One qubit and two modes with longitudinal and transverse coupling

With Pauli matrices X, Y, Z and untruncated oscillators a and b, in units of a's quantum,
H = 1.5Z + a†a + b†b + 0.6Z(a + a†) + 0.4X(b + b†).
Bound the ground energy E from below, by sums of squares and by constraints on the ground state's moments.

Bounds are rounded outwards (lower ones down, upper ones up). Gaps and percentages come from the printed numbers.

H is real and commutes with Z(−1)^(b†b). A Ritz state with up to 8 quanta gives E ≤ −1.89162414, which is S ≈ 0.392 below the uncoupled level at −1.500. Dropping the squares A†A with A = 0.6Z + a and A†A with A = 0.4X + b leaves −0.52 + 1.5Z, so E ≥ −2.0200, a gap of 0.33 S.

Any other squares A†A may be dropped too, if what remains acts on the qubit alone. Letting A combine a, a†, b, b† and qubit operators of the same symmetry gives −1.9020, closing 92% of that gap. Further terms in A, the best pair first, with the runners-up in brackets:
iYb and iYb†: −1.8951, 97% closed (in their place, the pair with iYa would reach about −1.8951 and that with Xb −1.8955).
Za and Za†: −1.89196, 99.7% closed (in their place, the pair with Xb would reach about −1.89416 and that with Xa −1.89457).

Pruned and rounded, such a certificate is H = R + Σ Qᵢⱼvᵢ†vⱼ, with Q positive semidefinite and given by its lower triangle:
v = (1, Z, a, a†, Za, iYb, iYb†),
Q = [0.739; 0.75, 1.13; −0.012, 0.581, 0.995; 0.013, 0.019, 0, 0.003; 0, −0.001, 0, 0, 0.002; 0.126, 0.243, 0.001, 0.051, 0, 0.975; 0.126, 0.157, 0.051, 0.001, 0, 0, 0.025].
Expanding reproduces H's terms with oscillators, here up to adjoints:
Za: 0.581 + 0.019 = 0.6
Xb: 0.243 + 0.157 = 0.4
a†a: 0.995 + 0.003 + 0.002 = 1
b†b: 0.975 + 0.025 = 1
a: −0.012 + 0.013 − 0.001 = 0
iYb: 0.126 − 0.126 = 0
iYab: −0.051 + 0.051 = 0
iYb†a: −0.001 + 0.001 = 0
What remains is R = −1.897, so E ≥ −1.897. This short version closes 96% of the first gap.

Allowing every A that is linear in the oscillators is the same as minimizing ⟨H⟩ over moments of degree 2 with all ⟨A†A⟩ ≥ 0, and gives −1.891653. An eigenstate also has ⟨[H, O]⟩ = 0.
A ground state has ⟨O†[H, O]⟩ ≥ 0 as well, since O cannot lower its energy. The cases that limit the fourth moments are
O = a²: ⟨1.2Za†²a + 2a†²a²⟩ ≤ 0.
O = ab: ⟨0.4Xa†b†a + 0.6Za†b†b + 2a†b†ab⟩ ≤ 0.
O = b²: ⟨0.8Xb†²b + 2b†²b²⟩ ≤ 0.

In the table O runs over the products whose commutator fits the degree, and ⟨Oᵢ†[H, Oⱼ]⟩ is a positive matrix.
constraints | moments | lower bound | gap/S | time
degree 2: squares | 17 | −1.891653 | 7.4e-5 | 10 ms
and [H, O] | 17 | −1.891649 | 6.3e-5 | 10 ms
and O†[H, O] | 17 | −1.891649 | 6.3e-5 | 20 ms
degree 4: squares alone | 75 | −1.891653 | 7.4e-5 | 40 ms
and O†[H, O] for O = a², ab, b² | 75 | −1.8916252 | 2.7e-6 | 40 ms
and [H, O] | 75 | −1.89162491 | 2.0e-6 | 50 ms
and O†[H, O] | 75 | −1.89162415* | 2.6e-8 | 60 ms
*Proved, but the solver was too inaccurate to tell whether these constraints give more.
Squares of degree 4 alone gain nothing, as their quartic terms cannot cancel. The solver's residuals are bounded with the ground state's ‖aᵏψ‖ ≤ 0.6ᵏ and ‖bᵏψ‖ ≤ 0.4ᵏ, which follow from taking those powers for O. Maximizing ⟨H⟩ under the last row's constraints gives E ≤ −1.8916241 with no trial state.

With ⟨H⟩ held below the Ritz bound, the sixth row encloses these moments of the equal mixture of ground states:
moment | first row's optimum (uncertified) | proved
⟨Z⟩ | −0.987 | [−0.9871, −0.9870]
⟨Za⟩ | −0.587 | [−0.5872, −0.5871]
⟨Xb⟩ | −0.081 | [−0.0814, −0.0813]
⟨a²⟩ | 0.352 | [0.3523, 0.3524]
⟨a†a⟩ | 0.351 | [0.3510, 0.3511]
⟨b†b⟩ | 0.008 | [0.0075, 0.0076]